Ground-state bootstrap of two coupled Kerr oscillators with one-photon driving

Bosonic modes a and b have, with no cut-off on the number of quanta,
  H = a†²a² − a†a − 0.5(a† + a) + b†²b² − b†b + 2(b† + b) − (a†b + b†a).
Bound its lowest eigenvalue E₀ on both sides.

Bounds, including derived ones, are rounded outwards (lower ones down, upper ones up). Widths and growth factors come from the printed numbers, and keep two significant digits.

Means are taken in a ground state, averaged over complex conjugation, so they are real. The equations of motion are
  [a, H] = 2a†a² − a − b − 0.5
  [b, H] = 2b†b² − a − b + 2
Stationarity, ⟨[O, H]⟩ = 0, gives
  O = a: 2⟨a†a²⟩ − ⟨a⟩ − ⟨b⟩ − 0.5 = 0
  O = b: 2⟨b†b²⟩ − ⟨a⟩ − ⟨b⟩ + 2 = 0
  O = a²: 4⟨a†a³⟩ − 2⟨ab⟩ − ⟨a⟩ = 0
  O = a†b: −2⟨a†b†a²⟩ + 2⟨b†²ab⟩ − ⟨a†a⟩ + ⟨b†b⟩ + 2⟨a⟩ + 0.5⟨b⟩ = 0
  O = ab: 2⟨a†a²b⟩ + 2⟨b†ab²⟩ − ⟨a²⟩ − 2⟨ab⟩ − ⟨b²⟩ + 2⟨a⟩ − 0.5⟨b⟩ = 0
No operator lowers the ground energy, so ⟨O†[H, O]⟩ ≥ 0:
  O = a: −2⟨a†²a²⟩ + ⟨a†a⟩ + ⟨b†a⟩ + 0.5⟨a⟩ ≥ 0
  O = a†: 2⟨a†²a²⟩ + 3⟨a†a⟩ − ⟨b†a⟩ − 0.5⟨a⟩ − 1 ≥ 0
  O = b: −2⟨b†²b²⟩ + ⟨b†a⟩ + ⟨b†b⟩ − 2⟨b⟩ ≥ 0
  O = b†: 2⟨b†²b²⟩ − ⟨b†a⟩ + 3⟨b†b⟩ + 2⟨b⟩ − 1 ≥ 0
  O = a†a: ⟨b†a⟩ + 0.5⟨a⟩ ≥ 0
  O = a†b: 2⟨a†²b†a²b⟩ − 2⟨a†b†²ab²⟩ + ⟨a†b†a²⟩ + 4⟨a†b†ab⟩ − ⟨b†²ab⟩ − 2⟨b†²b²⟩ − 2⟨a†ab⟩ − 0.5⟨b†ab⟩ + ⟨b†a⟩ − 2⟨b⟩ ≥ 0

For a short certificate, H equals −7.23 + v†Gv, where the positive pivots of G's Gaussian elimination show that it is a sum of squares:
  v = (b†b, a†a, b, a, b†, a†, 1), G = [1, 0, −0.5408, 0.2349, 0.5408, −0.2349, −1.903; 0, 1, 0.1442, −0.2237, −0.1442, 0.2237, −1.333; −0.5408, 0.1442, 1.398, −0.8037, 0, 0.0188, 1.959; 0.2349, −0.2237, −0.8037, 0.5285, −0.0188, 0, −0.7588; 0.5408, −0.1442, 0, −0.0188, 0.408, −0.1963, −0.4998; −0.2349, 0.2237, 0.0188, 0, −0.1963, 0.1375, 0.0351; −1.903, −1.333, 1.959, −0.7588, −0.4998, 0.0351, 6.6845], pivots ≈ 1.0, 1.0, 1.1, 0.040, 0.0027, 0.0022, 0.044
So E₀ ≥ −7.23.

By themselves, squares O†O with O above degree 2 add nothing, since their leading terms can't cancel. They count in the rows that impose both ⟨O†O⟩ ≥ 0 and ⟨O†[H, O]⟩ ≥ 0. The table has the least and greatest ⟨H⟩ that the constraints allow, for all O up to a degree, from exactly checked semidefinite duals. The width between them is relative to 1.22, the best upper bound's gain over the best coherent state, whose energy is about −5.644.

constraints | free moments | lower | upper | width | seconds
squares only | 37 | −6.880 | none | — | 0.03
both, degree 2 | 51 | −6.879 | −5.48 | 1.1 | 0.1
both, degree 3 | 120 | −6.861968 | −6.8596 | 0.0019 | 1
both, degree 4 | 228 | −6.86189538 | −6.86189537 | 8.2×10⁻⁹ | 21

A trial state with 30 oscillator states a mode gives E₀ ≤ −6.86189537. With constraints left out at degree 3, each bound's distance from the opposite end of the best interval, [−6.86189538, −6.86189537], grows by the factor in brackets:

restriction | lower | upper
O above degree 2 only annihilates | −6.874 (×170) | −6.52 (×150)
O above degree 2 has at most one creation operator | −6.8689 (×96) | −6.70 (×71)
no O above degree 2 mixes modes | −6.8660 (×57) | −6.73 (×57)
⟨O†[H, O]⟩ ≥ 0 only to degree 2, stationarity kept | −6.8652 (×45) | −6.777 (×37)
⟨O†O⟩ only to degree 2 | −6.8718 (×140) | −6.784 (×34)

With ⟨H⟩ at most the trial state's energy, the constraints bound other means, beside uncertified values.

mean of | certified at degree 3 | an optimum with squares only
a†a | [1.27844, 1.27891] | 1.30
b†b | [1.89992, 1.90012] | 1.90
a†²a² | [0.73059, 0.73139] | 0.74
a† + a | [−1.80559, −1.80483] | −1.77
a†² + a² | [0.79331, 0.79373] | 0.74
a†b + b†a | [2.72971, 2.73066] | 2.72
a†b† + ab | [1.91394, 1.91489] | 1.85
a†b†ab | [2.22987, 2.23079] | 2.27

The best coherent state, rounded to a = −1 and b = −1.3, gives E₀ ≤ −5.633. On the Fock states |1, 1⟩, |1, 2⟩, |1, 3⟩, |2, 1⟩, |2, 2⟩,
  H = [−2, 2√2, 0, −0.5√2, 0; 2√2, −1, 2√3, −2, −0.5√2; 0, 2√3, 2, 0, −√6; −0.5√2, −2, 0, −1, 2√2; 0, −0.5√2, −√6, 2√2, 0],
and the vector (−0.65, 1, −0.58, 0.57, −0.41) gives E₀ ≤ −5.7. The ratio ⟨a†²a²⟩/⟨a†a⟩² is in [0.4466, 0.4475], so the number distribution is narrower than Poisson's. The covariance of a†a and b†b is negative, in [−0.2003, −0.1981].